Boundary terms in a cluster bound for the t–J model on a chain with triangles, four-rings and four sites per cell at n = 7/8

Spin-½ electrons move on an infinite one-dimensional lattice with sites A, B, C and D in each cell, and the operators c are projected so that no site is doubly occupied. Each cell's bonds, with the far end's cell offset in brackets, are of four types:
  α: A–B, B–D(1)
  β: A–C, C–D
  γ: B–D, B–A(1)
  δ: D–A(1)
Coordination numbers are 4 for A, B and D, and 2 for C.

  H = Σ_bonds [−t T_ij + J(S_i·S_j − (1/4) n_i n_j)],

with T_ij = Σ_σ (c†_iσ c_jσ + h.c.), n_i = n_i↑ + n_i↓ and S_i the spin at i. Here t = −1 and J = 0.4. There are n = 7/8 electrons per site, or 7/2 per cell, and e is the ground-state energy per site.

Take the cluster B0 D0 A1 B1 C1 D1, with sites numbered 1 to 6 in that order. Sites are named by position, so B1 is site B of cell 1. Which equalities between the means of equivalent operators raise its lower bound on e most, starting from equal weights?

Bounds are rounded outwards (lower ones down, upper ones up). Gaps and percentages come from the printed numbers.

Averaging a ground state over the lattice's symmetries keeps its energy and gives equivalent terms equal means. The equivalent sites are A ~ D. So if a cluster operator h has the same total coefficient, for each type of term, as one cell of H − μ Σ n_i, then 4e − 3.5μ = ⟨h⟩, which is at least the lowest level λ of h over all sectors of particle number and Sᶻ. Each bound has its own best μ, and a cluster's means refer to a mixture of the lowest states of h with the right density. The cluster has the bonds α 16 34, β 35 56, γ 12 13 46, δ 23. Equal weights give
  h = (T_16 + T_23 + T_34 + T_35 + T_56) + (2/3)(T_12 + T_13 + T_46) + 0.4(S_1·S_6 + S_2·S_3 + S_3·S_4 + S_3·S_5 + S_5·S_6) − 0.1(n_1 n_6 + n_2 n_3 + n_3 n_4 + n_3 n_5 + n_5 n_6) + (4/15)(S_1·S_2 + S_1·S_3 + S_4·S_6) − (1/15)(n_1 n_2 + n_1 n_3 + n_4 n_6) − μ[(2/3)(n_2 + n_3 + n_6) + 0.5(n_1 + n_4) + n_5],
and e ≥ −0.6895 at μ ≈ 2.17. The largest sector has 90 states. Some of the means that should agree are (uncertified)
  S_1·S_6 −0.336, S_3·S_4 −0.380;
  T_35 −0.133, T_56 −0.095;
  S_3·S_5 −0.250, S_5·S_6 −0.325;
  n_3 n_5 0.779, n_5 n_6 0.848;
  T_12 −0.351, T_13 −0.189, T_46 −0.167;
  S_1·S_2 −0.210, S_1·S_3 0.012, S_4·S_6 −0.172;
  n_1 n_2 0.648, n_1 n_3 0.631, n_4 n_6 0.765;
  n_2 0.836, n_3 0.819, n_6 0.887;
  n_1 0.812, n_4 0.877.

Upper bounds come from trial states. Uncorrelated sites, filled at random, have energy −343/2560. A Fermi sea with one fixed spin direction on each site in a doubled cell (a net spin of 0.19 per site, densities that differ by up to 0.25 on equivalent sites) gives e ≤ −0.4779. Matrix-product states of bond dimension 16, 40 and 100 give e ≤ −0.5979, −0.6061 and −0.6083. A gap is the distance from a lower bound to −0.6083, relative to the energy −343/2560 + 0.6083 ≈ 0.4743 gained over the uncorrelated sites.

If operators F and G are equivalent in the lattice, a multiple of F − G may be added to h, and the best one forces ⟨F⟩ = ⟨G⟩. We write S_ij = ½ c†_i σ c_j + h.c. (σ being the Pauli matrices). For the five types of operator whose means disagree most, among simple ones on up to three orbitals, imposing just the most violated relation gives
  n_2 S_1·S_3 − n_3 S_1·S_2, with mean 0.247: e ≥ −0.6876;
  S_1·S_3 − S_1·S_2, with mean 0.222: e ≥ −0.6879;
  T_46 − T_12, with mean 0.184: e ≥ −0.6858;
  n_5 S_1·S_3 − n_5 S_4·S_6, with mean 0.180: e ≥ −0.6849;
  n_2 T_13 − n_3 T_12, with mean 0.162: e ≥ −0.6848.
Each step below makes such trials and keeps the best, reoptimizing all coefficients. An arrow is a translation, and ~ another symmetry.
step | F | G | their sites | ⟨F⟩, ⟨G⟩ before | both after | lower bound | its rise as a share of the starting gap
1 | n_2 T_13 | n_3 T_12 | D0 B0 A1 ~ A1 B0 D0 | −0.189, −0.351 | −0.300 | −0.6848 | 5.8%
2 | n_4 n_6 | n_1 n_3 | B1 D1 ~ B0 A1 | 0.761, 0.596 | 0.667 | −0.6812 | 4.4%
3 | n_2 S_1·S_3 | n_3 S_1·S_2 | D0 B0 A1 ~ A1 B0 D0 | 0.026, −0.222 | −0.034 | −0.6794 | 2.2%
4 | n_1 n_6 | n_3 n_4 | B0 D1 ~ A1 B1 | 0.746, 0.578 | 0.651 | −0.6773 | 2.6%
5 | S_3·S_12 | S_2·S_13 | A1 B0 D0 ~ D0 B0 A1 | −0.005, −0.092 | −0.039 | −0.6700 | 9.0%
6 | n_1 S_3·S_5 | n_4 S_5·S_6 | B0 A1 C1 ~ B1 C1 D1 | −0.150, −0.279 | −0.226 | −0.6682 | 2.2%
7 | n_3 T_15 | n_6 T_45 | A1 B0 C1 ~ D1 B1 C1 | 0.007, −0.084 | −0.054 | −0.6680 | 0.2%
8 | S_1·S_46 | S_4·S_13 | B0 B1 D1 ~ B1 B0 A1 | 0.172, 0.123 | 0.165 | −0.6670 | 1.2%
9 | n_2 | n_3 | D0 ~ A1 | 0.872, 0.853 | 0.856 | −0.6659 | 1.4%

At step 5 the largest mismatch, 0.093 between T_15 and T_45, would have gained 0.0006, against 0.0073 for the one kept. Steps 1, 3, 5, 6, 7 and 8 bring in operators that h did not contain. Rounded to three decimals, the final certificate, at μ = 1.899, adds to h
  0.297(n_2 T_13 − n_3 T_12) + 0.229(n_4 n_6 − n_1 n_3) + 0.136(n_2 S_1·S_3 − n_3 S_1·S_2) + 0.028(n_1 n_6 − n_3 n_4) + 0.296(S_3·S_12 − S_2·S_13) + 0.118(n_1 S_3·S_5 − n_4 S_5·S_6) + 0.023(n_3 T_15 − n_6 T_45) + 0.198(S_1·S_46 − S_4·S_13) + 0.46(n_2 − n_3).
With 0, 1, 2, … electrons the lowest levels are about 0.00, −3.72, −6.52, −8.17, −9.07, −9.310, −9.310. The proved minimum gives e ≥ [−9.3101 + 1.899 × 3.5]/4 = −0.6659.

Optimizing the weights of H's terms imposes 15 relations and gives −0.6657. Whole families add to that:
family | more relations | lower bound | share of that gap closed
+ n_k S_i·S_j | 15 | −0.6625 | 5.6%
+ S_k·S_ij | 15 | −0.6636 | 3.7%
+ T_ij | 1 | −0.6656 | 0.2%
+ S_i·S_j | 1 | −0.6656 | 0.2%
+ n_k T_ij | 15 | −0.6656 | 0.2%
+ the families on up to two orbitals together | 3 | −0.6656 | 0.2%
+ the families on up to three orbitals together | 52 | −0.6618 | 6.8%
The single families' largest mismatches at the optimized weights are n_1 S_4·S_5 0.084 against n_4 S_1·S_5 0.058; S_5·S_13 0.040 against S_5·S_46 0.017; T_15 −0.033 against T_45 −0.070; S_4·S_5 0.104 against S_1·S_5 0.069; n_4 T_15 −0.033 against n_1 T_45 −0.070.
The families n_i n_j and n_k n_i n_j, with five relations in all, gain next to nothing alone and have no row. The last row took 0.3 s from a warm start, and the nine chosen relations reach 85% of its gain over their starting point.

The gap 0.0535 of the best bound splits among the terms of H by the difference of their uncertified means:
term | coefficient per site | mean in the bound | in the best trial state | part of the gap
T_ij on α bonds | 0.5 | −0.2884 | −0.2124 | 0.0380
S_i·S_j on α bonds | 0.2 | −0.3330 | −0.2227 | 0.0221
n_i n_j on α bonds | −0.05 | 0.6812 | 0.7024 | −0.0011
T_ij on β bonds | 0.5 | −0.1066 | −0.1104 | −0.0019
S_i·S_j on β bonds | 0.2 | −0.2268 | −0.3408 | −0.0228
T_ij on γ bonds | 0.5 | −0.2513 | −0.2266 | 0.0124
S_i·S_j on γ bonds | 0.2 | −0.0445 | −0.1081 | −0.0127
T_ij on δ bonds | 0.25 | −0.2668 | −0.2530 | 0.0035
S_i·S_j on δ bonds | 0.1 | −0.2418 | −0.0788 | 0.0163
Three smaller terms, not listed, make up −0.0003.

Result: −0.6618 ≤ e ≤ −0.6083, a gap of 11%. The lower bound comes from adding the families on up to three orbitals together, by a separate certificate that is not shown. The best mean-field energy found, −0.4779, is too high by 0.1304 to 0.1839.